Grand potential of free fermions on the fluorite net at T = 1

The infinite fluorite net has sites A, B and C in each cell (r₁,r₂,r₃). The bonds are A–B, A–B(−1,0,0), A–B(0,−1,0), A–B(0,0,−1), B–C, B–C(−1,0,0), B–C(0,−1,0), B–C(0,0,−1) and their translates, where a bare letter means cell 0. Spinless fermions hop with the one-particle matrix h, whose elements are −1 on every bond, with site energies 0 on A, C and 2 on B measured from the chemical potential. With Boltzmann's constant 1, bound W = 1/3 − T ln 2 − Ω, where Ω is the grand potential per site.

Bounds are rounded outwards (lower ones down, upper ones up), and the gaps between them come from the printed numbers. The factor by which the site weights grow is rounded up to a multiple of 1/2.

Over h's eigenvalues ε, Ω = ⟨ε⟩/2 − T⟨ln 2cosh(ε/2T)⟩. So W is the mean of g(x) = ln cosh((1/2)√x) over the spectrum of x = h². As a sum of T ln(1 + x/ν²) over Matsubara frequencies ν, g has derivatives of alternating sign. The absolute entries of h map the site weights (3, 5, 3) to (20, 34, 20), at most 7 times as much, so x ≤ 49.

Summing the squares in a row of hᵏ gives the diagonal of h²ᵏ.
At A and C, h²: 4×1² = 4; h⁴: 4² + 10×2² + 16×1² = 72; h⁶: 4×18² + 8² + 18×4² + 28×2² = 1760; h⁸: 72² + 4×64² + 6×44² + 12×28² + 4×24² + 12×16² + 4×12² + 18×8² + 24×6² + 24×4² + 24×2² = 51040.
At B, h²: 2² + 8×1² = 12; h⁴: 12² + 20×2² = 224; h⁶: 40² + 8×18² + 12×8² + 24×4² + 24×2² = 5440; h⁸: 224² + 12×72² + 8×64² + 30×16² + 48×8² + 12×4² = 156096.

For k = 0, 1, …, the moments mₖ = ⟨xᵏ⟩ begin 1, 20/3, 368/3, 8960/3, 258176/3, 8272640/3, 284060672/3, 10222395392/3. The means of (49 − x)xᵏ begin 127/3, 204, 3024, 60288, 1459328, 40432896.

A Gauss, Radau or Lobatto rule replaces the spectrum by a few weighted nodes with the same moments up to order K, fixing none, one or both ends of x's range as nodes. The others are the roots of a polynomial that is orthogonal under the weight which vanishes at those ends. The rule integrates a Hermite interpolant of g, whose remainder has one sign, so rules with a node at 0 give lower bounds and the others upper bounds.
K = 1: Lobatto gives (127/147) g(0) + (20/147) g(49), so W ≥ 0.382.
   Gauss gives g(20/3), so W ≤ 0.671.
K = 2: Radau gives (44/69) g(0) + (25/69) g(92/5), so W ≥ 0.530.
   Radau gives 0.9582 g(612/127) + 0.04182 g(49) ≈ 0.4887 + 0.1174, so W ≤ 0.607.
K = 3: Lobatto gives (200/343) g(0) + 0.40267 g(252/17) + 0.01424 g(49) ≈ 0 + 0.5045 + 0.0400, so W ≥ 0.544.
   Gauss, from the roots of 11x² − 305x + 684, gives 0.8156 g(2.461) + 0.1844 g(25.27) ≈ 0.229 + 0.337, so W ≤ 0.566.
K = 4: Radau, from the roots of 19x² − 810x + 6392, gives 0.5198 g(0) + 0.404401 g(10.4557) + 0.07578 g(32.18) ≈ 0 + 0.3891 + 0.1627, so W ≥ 0.5518.
   Radau, from the roots of 1350x² − 30239x + 49284, gives 0.75140 g(1.7696) + 0.24125 g(20.630) + 0.007347 g(49) ≈ 0.15523 + 0.38322 + 0.02063, so W ≤ 0.5591.
K = 5: Lobatto, from the roots of 4107x² − 150250x + 1013496, gives 0.4968 g(0) + 0.39088 g(8.9206) + 0.10885 g(27.663) + 0.003441 g(49) ≈ 0 + 0.33203 + 0.21137 + 0.00966, so W ≥ 0.5530.
   Gauss, from the roots of 1869x³ − 95750x² + 1074392x − 999360, gives 0.658112 g(1.02126) + 0.296252 g(14.7764) + 0.045636 g(35.433) ≈ 0.080664 + 0.370326 + 0.104312, so W ≤ 0.5554.

Gaps are relative to the last row's midpoint, W ≈ 0.554, and some odd K are skipped.
K | W ≥ | W ≤ | gap/W
6 | 0.55382 | 0.55465 | 0.15%
7 | 0.55397 | 0.55425 | 0.051%
8 | 0.55406 | 0.55417 | 0.020%
10 | 0.554090 | 0.554104 | 0.0025%
12 | 0.5540945 | 0.5540964 | 0.00034%
14 | 0.55409514 | 0.55409541 | 4.9×10⁻⁵%
These rules and 14 exact moments took 0.3 s. The high-temperature series begins 5/6 − 23/36 + 28/27 − 34289/15120 ≈ −1.036, with growing terms from the second on. Over a range of T, K = 8 gives:
T | W ≥ | W ≤
4 | 0.199244 | 0.199245
2 | 0.358263 | 0.358265
1 | 0.55406 | 0.55417
1/2 | 0.7159 | 0.7200
1/4 | 0.811 | 0.836

Now reverse the hopping's sign on the bond B–C and its translates.
At A and C, h²: 4×1² = 4; h⁴: 4² + 7×2² + 16×1² = 60; h⁶: 3×16² + 12² + 8² + 6×4² + 28×2² = 1184.
At B, h²: 2² + 8×1² = 12; h⁴: 12² + 14×2² = 200; h⁶: 40² + 6×16² + 2×12² + 6×8² + 6×4² + 24×2² = 4000.
The moments become 1, 20/3, 320/3, 6368/3, 143936/3, 3520640/3, …, first differing at m₂. With the same K for both models, it takes K = 4 to prove that this lowers Ω, by W ≥ 0.5680 against the old bound, W ≤ 0.5591.